Eight strictly correlated electrons in a Gaussian dot with a dome-shaped core

In the continuous plane, eight electrons have a density ρ that is the sum of a part ∝ (1 − r²/4) for r < 2, holding 2, and a part ∝ exp(−r²/25), holding 6. Pairs at distance d repel with w = 1/d. V is the least mean repulsion of any plan, a joint distribution of the 8 positions with density ρ.

Bounds on V are rounded outwards (lower ones down, upper ones up), and percentages come from the printed numbers unless stated otherwise.

A first bound uses only ∫r²ρ = 2·(4/3) + 6·25 = 458/3. As Σ_{i<j} d² = 8Σ|r_i|² − |Σr_i|², the mean d² of the 28 pairs is at most (2/7)·(458/3) ≈ 43.62, and since w is falling and convex in d², V is at least 28 times w at that d²: V ≥ 4.23.

Upper bounds. The mean number N(r) within r is 1, 2, … at r = 0.943, 1.43, 2.13, 3.18, 4.16, 5.24, 6.69. Cut ρ into 1600 thin annuli of equal weight, deal them into 200 equally likely configurations, optimize each one's angles and rotate it at random. Placing electrons at N(r) = t, 1 + t, 2 + t, … for 0 < t < 1 gives V ≤ 6.3124, the zigzag t, 2 − t, 2 + t, 4 − t, 4 + t, … gives 6.2596, and annealing the deal gives 6.2490 (4 s).

Lower bounds. Suppose w ≥ g = u(r) + u(r′) + Σ_{l≤L} K_l(r, r′) cos lθ at all radii and mutual angles θ, where each kernel K_l is positive semidefinite. Summed over all pairs and self-pairs, its term is a sum of squared multipole moments, which average at least those of ρ (zero for l > 0). So V ≥ 7∫ρu + ½∬ρρK₀ − ½Σ∫ρK_l(r, r). A semidefinite program finds g in 18 radial splines, and interval arithmetic checks it everywhere, lowering it slightly where needed. Gaps to the best plan are relative to its repulsion:
L | unknowns | V ≥ | gap | time | g at r = r′ = 3.2
0 | 171 | 5.0703 | 19% | 4 s | 0.156
1 | 342 | 6.0362 | 3.4% | 7 s | 0.217 + 0.076 cos θ
2 | 513 | 6.2141 | 0.56% | 5 s | 0.247 + 0.118 cos θ + 0.027 cos 2θ
3 | 684 | 6.2377 | 0.18% | 5 s | 0.261 + 0.138 cos θ + 0.040 cos 2θ + 0.008 cos 3θ
4 | 855 | 6.2378 | 0.18% | 8 s | 0.261 + 0.138 cos θ + 0.040 cos 2θ + 0.008 cos 3θ
Terms of g under 0.0005 in size are left out.

So 6.2378 ≤ V ≤ 6.2490. What follows is uncertified. In the best plan, multipole fluctuations account for 5% of the unrounded gap (l = 0), 11% (l = 1), 7% (l = 2) and 3% (l = 3). The rest is any other l, w − g on the plan's pairs, and discretization.

The bound's derivative approximates the Kantorovich potential v = δV/δρ; a trap −v would balance the repulsion. The last three columns are averages over the best plan, for an electron at r and for the count within r:
r | N(r) | ρ | v − v(9.2) | r² × outward force | distance to nearest neighbour | count's variance
0.41 | 0.20 | 0.38 | 2.12 | 0.05 | 1.8 | 0.16
0.71 | 0.59 | 0.35 | 2.01 | 0.20 | 1.8 | 0.24
1.1 | 1.31 | 0.29 | 1.84 | 0.58 | 1.8 | 0.21
1.5 | 2.13 | 0.21 | 1.64 | 1.08 | 1.9 | 0.46
2 | 2.89 | 0.065 | 1.41 | 1.77 | 2.1 | 0.10
2.8 | 3.62 | 0.056 | 1.09 | 2.79 | 2.6 | 0.40
3.6 | 4.43 | 0.045 | 0.841 | 3.64 | 3.1 | 0.26
4.3 | 5.14 | 0.036 | 0.663 | 4.28 | 3.5 | 0.12
5.1 | 5.88 | 0.027 | 0.496 | 4.90 | 4.0 | 0.21
6.1 | 6.65 | 0.017 | 0.330 | 5.53 | 4.9 | 0.23
7.6 | 7.40 | 0.0076 | 0.143 | 6.08 | 6.1 | 0.24
9.2 | 7.80 | 0.0026 | 0 | 6.46 | 7.1 | 0.16

How closely the rounded series for g follow w at r = r′ = 3.2:
θ | w | L = 1 | L = 2 | L = 4
15° | 1.197 | 0.290 | 0.384 | 0.435
30° | 0.604 | 0.283 | 0.363 | 0.401
45° | 0.408 | 0.271 | 0.330 | 0.353
60° | 0.312 | 0.255 | 0.293 | 0.302
75° | 0.257 | 0.237 | 0.254 | 0.256
90° | 0.221 | 0.217 | 0.220 | 0.221
105° | 0.197 | 0.197 | 0.193 | 0.196
120° | 0.180 | 0.179 | 0.175 | 0.180
150° | 0.162 | 0.151 | 0.158 | 0.161
180° | 0.156 | 0.141 | 0.156 | 0.155

Each program's dual is a relaxed pair distribution. In any plan 8 + 2⟨Σ_{i<j} cos lθ⟩ is a mean square, but these distributions need to keep it nonnegative only for l ≤ L:
l | L = 1 | L = 2 | L = 4 | plan
1 | 0.1 | 0.2 | 0.3 | 0.1
2 | −39 | 1.3 | 0.7 | 0.7
3 | 25 | −25 | 5 | 3
4 | 42 | 31 | 14 | 9
5 | −13 | 0.6 | 12 | 10
6 | −9 | 23 | 11 | 5

Some of the plan's configurations, as radii and angles from the outermost, with their repulsion before rounding:
7.7 at 0°, 6.4 at 179°, 5.2 at 268°, 3.0 at 54°, 2.4 at 131°, 1.9 at 326°, 1.6 at 223°, 0.29 at 69°: repulsion 6.25
8.0 at 0°, 5.9 at 172°, 4.9 at 91°, 3.6 at 295°, 2.3 at 220°, 2.0 at 25°, 1.3 at 127°, 0.50 at 298°: repulsion 6.26
6.7 at 0°, 6.2 at 158°, 4.4 at 83°, 3.9 at 290°, 2.8 at 213°, 1.6 at 20°, 1.2 at 128°, 0.65 at 275°: repulsion 6.34
9.3 at 0°, 5.6 at 163°, 4.7 at 245°, 3.8 at 67°, 2.8 at 325°, 1.6 at 140°, 1.0 at 242°, 0.78 at 32°: repulsion 6.19
9.0 at 0°, 5.7 at 165°, 4.3 at 244°, 4.1 at 72°, 2.8 at 325°, 1.6 at 144°, 0.92 at 37°, 0.89 at 248°: repulsion 6.21